Density-matrix bounds for H₃SiBO as the B–O bond stretches, (6e, 6o)

The model geometry is C3v, with these bond lengths in Å: B–O 1.20; B–Si 1.99; each Si–H 1.49. Angles: O–B–Si 180°, H1–Si–B 109°. From there B–O is set to r = 1, 1.2, 1.4, 1.7, 2 and 2.4 Å, the pieces moving rigidly. At each point H is the Coulomb Hamiltonian of 6 electrons in the 6 natural orbitals of a ¹A′ CASSCF/cc-pVDZ solution, with 12 inner orbitals (10 a′, 2 a″) kept full. This finite model is defined by its integrals in double precision, and its lower bounds say nothing about the continuum.

Orbitals at 1.2 Å (Cs labels; main atomic weights):
1 (a′): σ(B–O); O 2p 70%, B 2p 16%
2 (a′), 3 (a″): π(B–O); O 2p 74%, B 2p 25%
4 (a′), 5 (a″): π*(B–O); B 2p 64%, O 2p 22%, non-valence 14%
6 (a′): σ*(B–O); B 2s 30%, B 2p 20%, O 2s 13%, non-valence 24%

E(r) is H's lowest singlet eigenvalue, in millihartree (mEh) from −390.271 hartree. The correlation energy will mean its depth below the restricted Hartree–Fock solution of H that is reached from Φ, the closed-shell determinant of these orbitals with most weight in that state. How do the lower bounds hold up along this path, and do MP2 or coupled cluster fall below them?

Energy bounds are rounded outwards (lower ones down, upper ones up), and MP2, CCSD and CCSD(T) energies towards E. The bounds' gaps, and the percentages that follow, come from the printed numbers.

⟨H⟩ is linear in the one- and two-electron density matrices (the moments), so its minimum under conditions that every state obeys is a lower bound, here certified in interval arithmetic. The minimizing moments are called the optimum. With annihilators a, occupations n = a†a and their total N, ⟨B†B⟩ ≥ 0 for any linear combination B of monomials aa (D), a†a† (Q) or a†a (G). For aaa (T1) or a†aa (T2), the three-electron terms cancel in ⟨B†B + BB†⟩ ≥ 0. The moments are spin-invariant, and obey the sum rules ⟨X(N − 6)⟩ = ⟨XS_z⟩ = 0 for X = 1 or a†a.

Full CI gives the trial state Ψ (¹A′), which is numerically exact, so the gaps below are the lower bounds' own slack.
r | natural occupations | weight of Φ | correlation energy | E ≤
1 Å | 1.99 1.97 1.97 0.03 0.03 0.01 | 0.97 | 95.3 | 1.944
1.2 Å | 1.98 1.96 1.96 0.04 0.04 0.02 | 0.95 | 117 | −117.849
1.4 Å | 1.97 1.94 1.94 0.06 0.06 0.03 | 0.93 | 140 | −80.919
1.7 Å | 1.93 1.92 1.92 0.08 0.08 0.07 | 0.89 | 172 | 36.98
2 Å | 1.87 1.87 1.86 0.14 0.13 0.13 | 0.82 | 187 | 143.59
2.4 Å | 1.70 1.70 1.65 0.35 0.30 0.30 | 0.56 | 149 | 230.31

Lower bounds, with each gap as a share of the correlation energy:
r | DQ | DQG | DQG+T1 | DQG+T1+T2
1 Å | −430 (453%) | −0.032 (2.1%) | 0.471 (1.5%) | 1.663 (0.29%)
1.2 Å | −695 (493%) | −120.94 (2.6%) | −120.27 (2.1%) | −118.374 (0.45%)
1.4 Å | −819 (527%) | −85.64 (3.4%) | −84.76 (2.7%) | −81.844 (0.66%)
1.7 Å | −942 (569%) | 28.37 (5.0%) | 29.67 (4.3%) | 34.93 (1.2%)
2 Å | −1064 (646%) | 129.09 (7.8%) | 131.17 (6.6%) | 139.59 (2.1%)
2.4 Å | −1229 (979%) | 214.28 (11%) | 217.12 (8.9%) | 224.80 (3.7%)
mean seconds | 0.04 | 0.07 | 0.1 | 0.6

Next is the DQG optimum, uncertified. An eigenvalue is the least value of a condition's mean square over B with coefficients of norm 1 (– if above −10⁻⁵).
r | DQG gap | largest difference from Ψ's occupations | T1 eigenvalue | T2 eigenvalue | gap closed by T1
1 Å | 1.976 | 0.0017 | −0.00096 | −0.0013 | 25%
1.2 Å | 3.091 | 0.0031 | −0.00091 | −0.0014 | 22%
1.4 Å | 4.721 | 0.0055 | −0.0014 | −0.0021 | 19%
1.7 Å | 8.61 | 0.012 | −0.0036 | −0.0055 | 15%
2 Å | 14.50 | 0.022 | −0.0077 | −0.013 | 14%
2.4 Å | 16.03 | 0.016 | −0.020 | −0.044 | 18%

At 1.2 Å, Ψ has the leading weights |222000⟩ 0.950, |211110⟩ 0.014, |202200⟩ 0.0094 (digits are occupations of that point's natural orbitals, in order). The DQG optimum violates T1, for example on orbitals 1 [σ(B–O)], 2 [π(B–O)], 4 [π*(B–O)] and 6 [σ*(B–O)]. Take B₁ = a₆↓a₄↑a₁↑ and B₂ = a₄↓a₄↑a₂↑ (braces are anticommutators).
rounded mean of | Ψ | DQG
{B₁†, B₁} = n₁↑n₄↑n₆↓ + (1−n₁↑)(1−n₄↑)(1−n₆↓) = 1 − n₁↑ − n₄↑ − n₆↓ + n₁↑n₄↑ + n₁↑n₆↓ + n₄↑n₆↓ | 0.0075 | 0.0078
{B₂†, B₂} = n₂↑n₄↑n₄↓ + (1−n₂↑)(1−n₄↑)(1−n₄↓) | 0.0005 | −0.0001
{B₁†, B₂} = [n₄↑ + (1−n₄↑)]a†₁↑a†₆↓a₄↓a₂↑ = a†₁↑a†₆↓a₄↓a₂↑ | −0.0011 | −0.0017
The last column's −0.0001 for B₂ is already impossible, and the cross term makes it worse. For B = B₁ + 3B₂, ⟨B†B + BB†⟩ = 0.0078 − 9×0.0001 − 6×0.0017 = −0.0033, against 0.0054 in Ψ. Alone, this 2×2 block gains next to nothing.

That optimum also violates T2, for example on orbitals 1 [σ(B–O)], 3 [π(B–O)], 4, 5 [π*(B–O)] and 6 [σ*(B–O)]. Take B₁ = a†₄↓a₅↑a₃↑ and B₂ = a†₄↓a₆↑a₁↑.
rounded mean of | Ψ | DQG
{B₁†, B₁} = n₃↑(1−n₄↓)n₅↑ + (1−n₃↑)n₄↓(1−n₅↑) = n₄↓ − n₃↑n₄↓ + n₃↑n₅↑ − n₄↓n₅↑ | 0.00068 | 0.00036
{B₂†, B₂} = n₁↑(1−n₄↓)n₆↑ + (1−n₁↑)n₄↓(1−n₆↑) | 0.00072 | 0.00021
{B₁†, B₂} = [(1−n₄↓) + n₄↓]a†₃↑a†₅↑a₆↑a₁↑ = a†₃↑a†₅↑a₆↑a₁↑ | 0.00039 | 0.00053
In the last column the cross term's size exceeds the Cauchy–Schwarz limit √(0.00036×0.00021) = 0.00027. For B = B₁ − B₂, ⟨B†B + BB†⟩ = 0.00036 + 0.00021 − 2×0.00053 = −0.00049, against 0.00062 in Ψ. Alone, this 2×2 block gains next to nothing.

At 2.4 Å, where the DQG gap is largest in mEh, Ψ has the leading weights |222000⟩ 0.559, |112011⟩ 0.058, |220200⟩ 0.057. The DQG optimum violates T1, for example on orbitals 1 [π(B–O)], 3 [σ(B–O)] and 4 [σ*(B–O)]. Take B₁ = a₄↑a₁↓a₁↑ and B₂ = a₄↑a₃↓a₃↑.
rounded mean of | Ψ | DQG
{B₁†, B₁} = n₁↑n₁↓n₄↑ + (1−n₁↑)(1−n₁↓)(1−n₄↑) = 1 − n₁↑ − n₁↓ − n₄↑ + n₁↑n₁↓ + n₁↑n₄↑ + n₁↓n₄↑ | 0.132 | 0.162
{B₂†, B₂} = n₃↑n₃↓n₄↑ + (1−n₃↑)(1−n₃↓)(1−n₄↑) | 0.004 | 0.000
{B₁†, B₂} = [n₄↑ + (1−n₄↑)]a†₁↑a†₁↓a₃↓a₃↑ = a†₁↑a†₁↓a₃↓a₃↑ | 0.013 | 0.031
In the last column B₂ has a mean square of about zero, which by Cauchy–Schwarz leaves no room for such a cross term. For B = B₁ − 4B₂, ⟨B†B + BB†⟩ = 0.162 + 16×0.000 − 8×0.031 = −0.086, against 0.092 in Ψ. Alone, this 2×2 block gives E ≥ 214.42, closing 0.9% of the gap.

That optimum also violates T2, for example on orbitals 1 [π(B–O)], 3 [σ(B–O)], 4 [σ*(B–O)] and 5 [π*(B–O)]. Take B₁ = a†₁↓a₃↓a₃↑, B₂ = a†₅↓a₄↓a₃↑ and B₃ = a†₅↓a₄↑a₃↓.
rounded mean of | Ψ | DQG
{B₁†, B₁} = (1−n₁↓)n₃↑n₃↓ + n₁↓(1−n₃↑)(1−n₃↓) = n₁↓ − n₁↓n₃↑ − n₁↓n₃↓ + n₃↑n₃↓ | 0.176 | 0.194
{B₂†, B₂} = n₃↑n₄↓(1−n₅↓) + (1−n₃↑)(1−n₄↓)n₅↓ | 0.043 | 0.058
{B₃†, B₃} = n₃↓n₄↑(1−n₅↓) + (1−n₃↓)(1−n₄↑)n₅↓ | 0.023 | 0.015
{B₁†, B₂} = [n₃↑ + (1−n₃↑)]a†₃↓a†₅↓a₄↓a₁↓ = a†₃↓a†₅↓a₄↓a₁↓ | −0.069 | −0.109
{B₁†, B₃} = −[n₃↓ + (1−n₃↓)]a†₃↑a†₅↓a₄↑a₁↓ = −a†₃↑a†₅↓a₄↑a₁↓ | 0.022 | 0.050
{B₂†, B₃} = [(1−n₅↓) + n₅↓]a†₃↑a†₄↓a₄↑a₃↓ = a†₃↑a†₄↓a₄↑a₃↓ | −0.002 | −0.018
For B = 2B₁ + 3B₂ − 2B₃, the last column gives ⟨B†B + BB†⟩ = 4×0.194 + 9×0.058 + 4×0.015 − 12×0.109 − 8×0.050 + 12×0.018 = −0.134, against 0.203 in Ψ. Alone, this 3×3 block gives E ≥ 214.39, closing 0.7% of the gap.

MP2, CCSD (iterated from the CISD amplitudes) and CCSD(T) are floating-point values for the same H, on the restricted Hartree–Fock solution that Φ relaxes to. A value below a lower bound is marked with the first rung that shows it. A ? means that the printed bounds do not decide. Unmarked values lie above E.
r | HOMO–LUMO gap (hartree) | MP2 | CCSD | CCSD(T)
1 Å | 1.23 | 5.6 | 2.52 | 2.41
1.2 Å | 1.01 | −117.772 | −116.49 | −116.90
1.4 Å | 0.84 | −87.4 < DQG | −77.9 | −79.32
1.7 Å | 0.65 | 22.2 < DQG | 45.4 | 39.3
2 Å | 0.52 | 191.0 | 160.3 | 141.74 ?
2.4 Å | 0.40 | 360.5 | 234.7 | 205.1 < DQG
MP2 is below this H's exact energy at 1.4 Å and 1.7 Å, at 1.7 Å by at least 34.93 − 22.2 = 12.73 mEh (7.4% of the correlation energy). CCSD(T) is below this H's exact energy at 2.4 Å, by at least 224.80 − 205.1 = 19.7 mEh (13% of the correlation energy).

One point's lower bound and another's upper bound enclose E(2.4 Å) − E(1.2 Å), which the trial energies put at 348.159.
conditions | at least | at most | width over that
DQG | 214.28 − (−117.849) = 332.129 | 230.31 − (−120.94) = 351.25 | 5.5%
DQG+T1 | 217.12 − (−117.849) = 334.969 | 230.31 − (−120.27) = 350.58 | 4.5%
DQG+T1+T2 | 224.80 − (−117.849) = 342.649 | 230.31 − (−118.374) = 348.684 | 1.7%
DQG proves that 1.2 Å is the lowest of these points in this orbital space, whereas DQ cannot rule out 1 Å, 1.4 Å, 1.7 Å, 2 Å or 2.4 Å.